Proving the ground-state spin of a seven-site cluster with 13 bonds as the repulsion varies

The seven sites have one orbital each, and the 13 bonds are 1–2–3–4–5, 1–4, 1–5, 1–6, 1–7, 2–4, 2–5, 3–5, 4–6 and 4–7. The Hamiltonian is H = −t Σ hᵢⱼ + U Σ nᵢ↑nᵢ↓, where hᵢⱼ = Σσ (c†ᵢσ cⱼσ + h.c.) hops along a bond. Here t = 1, so energies are in units of t.

E(S) is the finite model's lowest energy with eight electrons and total spin S. Which spin is lowest at each point of 6 ≤ U ≤ 24?

Lower bounds are rounded down, intervals where the spin is proved are rounded inwards, and those that contain a crossing outwards. Percentages come from the printed intervals.

The one-electron levels are −4.076, −1.057, 0, 0.413, 1, 1.565 and 2.156, so eight free electrons close a shell below a gap of 0.587. Values on a grid prove nothing in between, but each E is a minimum of functions linear in U, and so is concave. It therefore lies above the chord through any two lower bounds, between their points, and below the straight line ⟨H(U)⟩ of any one trial state, whose slope is that state's number of doubly occupied sites. The lower bounds below come from verified Cholesky factorizations (the numbers of multiplets are 490 for S = 0 and 588 for S = 1; 0.9 s in all), and the lines from the lowest state at each point, rounded upwards.

U | E(0) ≥ | line above E(0) | E(1) ≥ | line above E(1) | other spins ≥
6 | 0.7645 | −6.576 + 1.2235U | 0.8453 | −6.4908 + 1.2228U | 1.1881
8 | 3.1248 | −6.0312 + 1.1446U | 3.1968 | −5.8925 + 1.1362U | 3.4300
10 | 5.3647 | −5.629 + 1.0994U | 5.4089 | −5.3889 + 1.0798U | 5.5733
12 | 7.5339 | −5.329 + 1.072U | 7.5357 | −5.0769 + 1.0511U | 7.6638
12.4 | 7.9618 | −5.2783 + 1.0678U | 7.9554 | −5.0345 + 1.0476U | 8.0779
16 | 11.7545 | −4.9206 + 1.0423U | 11.6874 | −4.7677 + 1.0285U | 11.7686
24 | 19.9833 | −4.4809 + 1.0194U | 19.8402 | −4.4677 + 1.0129U | 19.8641

The lines above E(1) from U = 16 and 24 meet at U ≈ 19.23077, at a height of 15.0111. The nearest rival chord, under the other spins, is at 15.0379 there and clears both ends too, so S = 1 on that whole interval. Between U = 10 and 12, the chord under E(1) minus the line −5.629 + 1.0994U above E(0) goes from 0.0439 to −0.0281, which gives S = 0 from 10 up to 11.219. Between U = 12.4 and 12, the chord under E(0) minus the line −5.0345 + 1.0476U above E(1) goes from 0.00606 to −0.0028, which gives S = 1 from 12.4 down to 12.13. The points were chosen one at a time, each near the middle of a long stretch that was still open. Using every interval's chords and the lines from its two ends, they decide this much:

point added | proved | share of the range left open
6 and 24 | S = 0 on (6, 6.47); S = 1 on (23.1, 24) | 92%
16 | S = 0 on (6, 6.57); S = 1 on (15.07, 24) | 47%
12 | S = 0 on (6, 6.74) and (11.99, 12.02); S = 1 on (12.6, 24) | 32%
10 | S = 0 on (6, 6.97) and (8.95, 12.02); S = 1 on (12.6, 24) | 14%
8 | S = 0 on (6, 12.02); S = 1 on (12.6, 24) | 3.2%
12.4 | S = 0 on (6, 12.03); S = 1 on (12.13, 24) | 0.56%

The singlet and the triplet cross somewhere in 12.03 ≤ U ≤ 12.13. At U = 12 their lines' slopes are 1.072 and 1.0511, so raising U favours the triplet.